Exactly solvable pieces for the SU(3) Heisenberg model on a four-coordinated tetragonal net, J = (1, 1/2, 1/3)

SU(3) spins, each with three colours, sit on an infinite four-coordinated tetragonal net. Its 3D cell has eight sites (A1 to A8), and A4(0,0,−1) is A4 shifted by (0,0,−1) cells. Each cell's 16 bonds form three symmetry classes:
class 1, J₁ = 1: A1–A2, A3–A4(0,0,−1), A5–A8, A6–A7 (making dimers)
class 2, J₂ = 1/2: A1–A3, A1–A5, A2–A4(0,−1,−1), A2–A8(−1,0,0), A3–A6, A4–A7(−1,0,1), A5–A6, A7–A8(0,1,0) (making squares)
class 3, J₃ = 1/3: A1–A2(0,0,−1), A3–A4, A5–A8(0,0,1), A6–A7(0,0,−1) (making dimers)
H = Σ J Pᵢⱼ counts each bond once, and Pᵢⱼ swaps two sites' colours. Bound the ground-state energy per site, e.

Decimal bounds are rounded outwards (lower ones down, upper ones up). Gaps and percentages come from the printed numbers.

Let pₖ be the mean of ⟨P⟩ over class k. The classes have 1/2, 1 and 1/2 bonds per site, so e = (1/2)p₁ + (1/2)p₂ + (1/6)p₃. An operator inequality on a small piece, averaged over its symmetry copies, constrains p₁, p₂ and p₃ in any state. Minimizing e under such constraints gives a lower bound. A piece's sites are numbered as listed. The sum C of all swaps within a set equals Σ (column − row) over the boxes of its Young diagram, which has at most three rows, and subsets' diagrams combine by the Littlewood–Richardson rule. Diagrams are given by row lengths, in the order of the C terms.

Single bonds allow −1 ≤ p₁, p₂, p₃ ≤ 1, so e ≥ −7/6, with the optimum p = (−1, −1, −1).

Stars.
(a) On the three-arm star {A1, A2, A3, A5}, P₁₂+P₁₃+P₁₄ = C(1…4) − C(2…4) has minimum −2, at [2,1,1] [2,1] (C = −2, 0), and next −1, at [3,1] [3] (C = 2, 3). Its bonds 1–2 (class 1) and 1–3, 1–4 (class 2) give p₁ + 2p₂ ≥ −2, which the last optimum's −3 violates.
(b) On the four-arm star {A1, A2, A3, A5, A2(0,0,−1)}, P₁₂+P₁₃+P₁₄+P₁₅ = C(1…5) − C(2…5) has minimum −2, at [2,2,1] [2,2] (C = −2, 0) and [3,1,1] [3,1] (C = 0, 2), and next −1, at [4,1] [4] (C = 5, 6). Its bonds 1–2 (class 1), 1–3, 1–4 (class 2) and 1–5 (class 3) give p₁ + 2p₂ + p₃ ≥ −2, which the last optimum's −4 violates.
By p₁ ≥ −1, (a) and (b), e = (1/4)p₁ + (1/12)(p₁ + 2p₂) + (1/6)(p₁ + 2p₂ + p₃) ≥ −1/4 − 1/6 − 1/3 = −3/4, now at p = (−1, −1/2, 0).

Complete multipartite pieces.
(c) On the square {A1, A6, A3, A5} (opposite corners first), P₁₃+P₁₄+P₂₃+P₂₄ = C(1…4) − C(3,4) − C(1,2) has minimum −2, at [2,1,1] [2] [1,1] (C = −2, 1, −1) and [2,2] [2] [2] (C = 0, 1, 1), up to swapping like groups of sites, and next 0, for example at [2,1,1] [1,1] [1,1] (C = −2, −1, −1). Its four bonds of class 2 give 4p₂ ≥ −2, which the last optimum's −2 just meets.
They gain nothing, as p = (−1, −1/2, 0) still satisfies the one inequality kept for these pieces.

Trial states give upper bounds.
A group of n sites, antisymmetrized in n colours, has P = −1 inside. Between groups of n and m sites with s colours in common, ⟨P⟩ = s/(nm).
Colour {A1, A2} with 1,2, {A3, A4(0,0,−1)} with 1,3, {A4, A3(0,0,1)} with 2,3, {A5, A8} with 1,3, {A6, A7} with 2,3, {A1(0,0,1), A2(0,0,1)} with 1,3, {A5(0,0,1), A8(0,0,1)} with 2,3 and {A6(0,0,1), A7(0,0,1)} with 1,2, and repeat by (1,0,0), (0,1,0) and (0,0,2). Then p₁ = −1, p₂ = 1/4 and p₃ = 1/4, so e ≤ −1/3 < −0.3333.
Random colours have e = 7/18, and the trial state gains 13/18 on that.

Each row keeps the pieces above it, except in the last column. Gaps run from the exact fractions above to the −1/3 of the trial state, relative to that gain.
pieces added | inequalities kept for these pieces (the strongest for each left side) | e ≥ | gap | e ≥ from these and single bonds
single bonds | 6 | −1.1667 | 115% | −1.1667
stars | 8 | −0.7500 | 58% | −0.7500
complete multipartite pieces | 1 | −0.7500 | 58% | −0.9167
The last column also rests on:
  for complete multipartite pieces, e = (1/2)p₁ + (1/6)p₃ + (1/8)(4p₂) ≥ −1/2 − 1/6 − 1/4 = −11/12
Of the inequalities kept in all rows together, six aren't printed above, as no bound in the table needs them.

So −0.7500 ≤ e ≤ −0.3333. The trial state leaves slack 0 in p₁ ≥ −1, 3/2 in (a) and 7/4 in (b). Multiplied by 1/4, 1/12 and 1/6, that is 0%, 30% and 70% of the gap of 5/12. With e ≤ −1/3, the inequalities above force p₁ ≤ 0.167; −0.500 ≤ p₂ ≤ 0.667.

With unweighted pieces alone, the bound depends on the number of colours as follows:
colours | inequalities that decide | e ≥
2 | p₁ + p₃ ≥ −1 (two-arm star); p₁ + p₂ ≥ −1 (two-arm star); p₁ + 2p₂ ≥ −1 (three-arm star) | −1/2
3 | p₁ ≥ −1 (bond); p₁ + 2p₂ ≥ −2 (three-arm star); p₁ + 2p₂ + p₃ ≥ −2 (four-arm star) | −3/4
4 | p₁ ≥ −1 (bond); p₂ ≥ −1 (bond); p₁ + 2p₂ + p₃ ≥ −3 (four-arm star) | −1
5, 6 or 8 | p₁ ≥ −1 (bond); p₂ ≥ −1 (bond); p₃ ≥ −1 (bond) | −7/6